Ground-state phase diagram of the hard-core lattice gas on the trellis lattice

The infinite trellis lattice has sites (0,0), (0,1), repeated with periods (2,0) and (1,2), with metric R² = x² + 3y². Each site has an occupation n = 0 or 1, and H = Σ V nᵢnⱼ − Σ μ nᵢ, counting each pair once, with couplings labelled by symmetry class. No two particles may form a pair of class 1, 2, 2′ or 3.

class | R² | example | pairs per site
1 | 3 | (0,0) to (0,1) | 1/2
2 | 4 | (1,−1) to (0,0) | 1
2′ | 4 | (0,0) to (2,0) | 1
3 | 7 | (0,0) to (2,1) | 1
4 | 12 | (3,−1) to (0,0) | 1
5 | 13 | (0,0) to (1,2) | 2

Bound the ground-state energy per site, E₀, for all real V₄, V₅ and μ.

With spatial averages θ = ⟨n⟩ and P = ⟨nᵢnⱼ⟩, the energy per site is E = −μθ + V₄P₄ + 2V₅P₅. An inequality that holds in every state of a small cluster can be averaged over all the cluster's symmetry images. That makes it a linear constraint on these moments in any configuration, periodic or not. Below, a, b, c, … are the values on a cluster's sites, in order, and brackets give the classes of their pairs.

On the triangle a (0,0), b (−2,1), c (1,2) [ab excluded; bc in class 4; ac in 5], the integer N = a+b−c has ⟨N⟩ = θ and ⟨N²⟩ = 3θ − 2P₄ − 2P₅, so N(N−1) ≥ 0 gives L₁ = θ − P₄ − P₅ ≥ 0.
On the triangle a (1,−2), b (0,0), c (2,0) [bc excluded; ab, ac in 5], (b+c−a)(b+c−a−1) ≥ 0 gives L₂ = θ − 2P₅ ≥ 0.
On a (0,0), b (2,0), c (0,1), d (2,1), e (1,2) [ab, ac, ad, bc, bd, cd, ce, de excluded; ae, be in 5], N = a+b+c+d+e has ⟨N⟩ = 5θ and ⟨N²⟩ = 5θ + 4P₅, so (N−1)(N−2) ≥ 0 gives L₃ = 1 − 5θ + 2P₅ ≥ 0.
On a (−2,0), b (0,0), c (2,0), d (−2,1), e (0,1), f (2,1), g (−1,2), k (1,2), add these lines, whose means follow the arrows:
  −(a + b + c + e) → −4θ
  −(dk + fg) → −2P₄
  ag + ck → 2P₅
  ac − df → 0, in a further class 6, with R² = 16
Over 25 allowed states the least sum is −1, so L₄ = 1 − 4θ − 2P₄ + 2P₅ ≥ 0.
On the sites of L₄, add:
  −(b + d + e + f + g + k) → −6θ
  dk + fg → 2P₄
  ag + bg + bk + ck → 4P₅
  df − ac → 0, in class 6
Over 25 allowed states the least sum is −1, so L₅ = 1 − 6θ + 2P₄ + 4P₅ ≥ 0.

These, with the obvious P₄ ≥ 0 and P₅ ≥ 0, enclose a polytope with 6 vertices. As E is linear, its least value at a vertex bounds E₀ from below.

vertex | k with Lₖ = 0 | θ | P₄ | P₅ | E
I | 1, 2 | 0 | 0 | 0 | 0
II | 2, 3, 5 | 1/4 | 0 | 1/8 | (V₅ − μ)/4
III | 5 | 1/6 | 0 | 0 | −μ/6
IV | 1, 2, 3, 4 | 1/4 | 1/8 | 1/8 | (V₄ + 2V₅ − 2μ)/8
V | 3, 4, 5 | 1/5 | 1/10 | 0 | (V₄ − 2μ)/10
VI | 1, 4 | 1/6 | 1/6 | 0 | (V₄ − μ)/6

Periodic structures realize these:
I: the empty lattice.
II: particles only where 2x − y ≡ 0 mod 8 (4-site cell).
III: particles only where 2x + 3y ≡ 0 mod 6 (6-site cell).
IV: particles only where 2x − y ≡ 0, 7 mod 16 (8-site cell).
V: particles only where 4x + y ≡ 0, 7 mod 10 (10-site cell).
VI: particles only where x + 3y ≡ 0 mod 6 (12-site cell).

As all 6 are realized, the bound is always exact. A realized vertex is a ground state wherever no adjacent vertex (in brackets) is lower:
I: V₅ ≥ μ (II), μ ≤ 0 (III), V₄ + 2V₅ ≥ 2μ (IV), V₄ ≥ μ (VI).
II: μ ≥ V₅ (I), μ ≥ 3V₅ (III), V₄ ≥ 0 (IV), 2V₄ + μ ≥ 5V₅ (V).
III: μ ≥ 0 (I), 3V₅ ≥ μ (II), 3V₄ ≥ μ (V).
IV: 2μ ≥ V₄ + 2V₅ (I), V₄ ≤ 0 (II), 2μ ≥ V₄ + 10V₅ (V), V₄ + 2μ ≥ 6V₅ (VI).
V: 5V₅ ≥ 2V₄ + μ (II), μ ≥ 3V₄ (III), V₄ + 10V₅ ≥ 2μ (IV), 2V₄ + μ ≥ 0 (VI).
VI: μ ≥ V₄ (I), 6V₅ ≥ V₄ + 2μ (IV), 2V₄ + μ ≤ 0 (V).

The last table starts from the box in which each moment has its own range, and admits the Lₖ by cluster size. It counts the region's vertices and those that a structure realizes. The searches whose results were kept took 0.1 s, with candidate clusters and inequalities already listed.

inequalities | vertices | realized | relative volume
none | 8 | 1 | 823
up to 3 sites | 5 | 1 | 103
up to 5 sites | 5 | 3 | 1.11
up to 8 sites | 6 | 6 | 1.00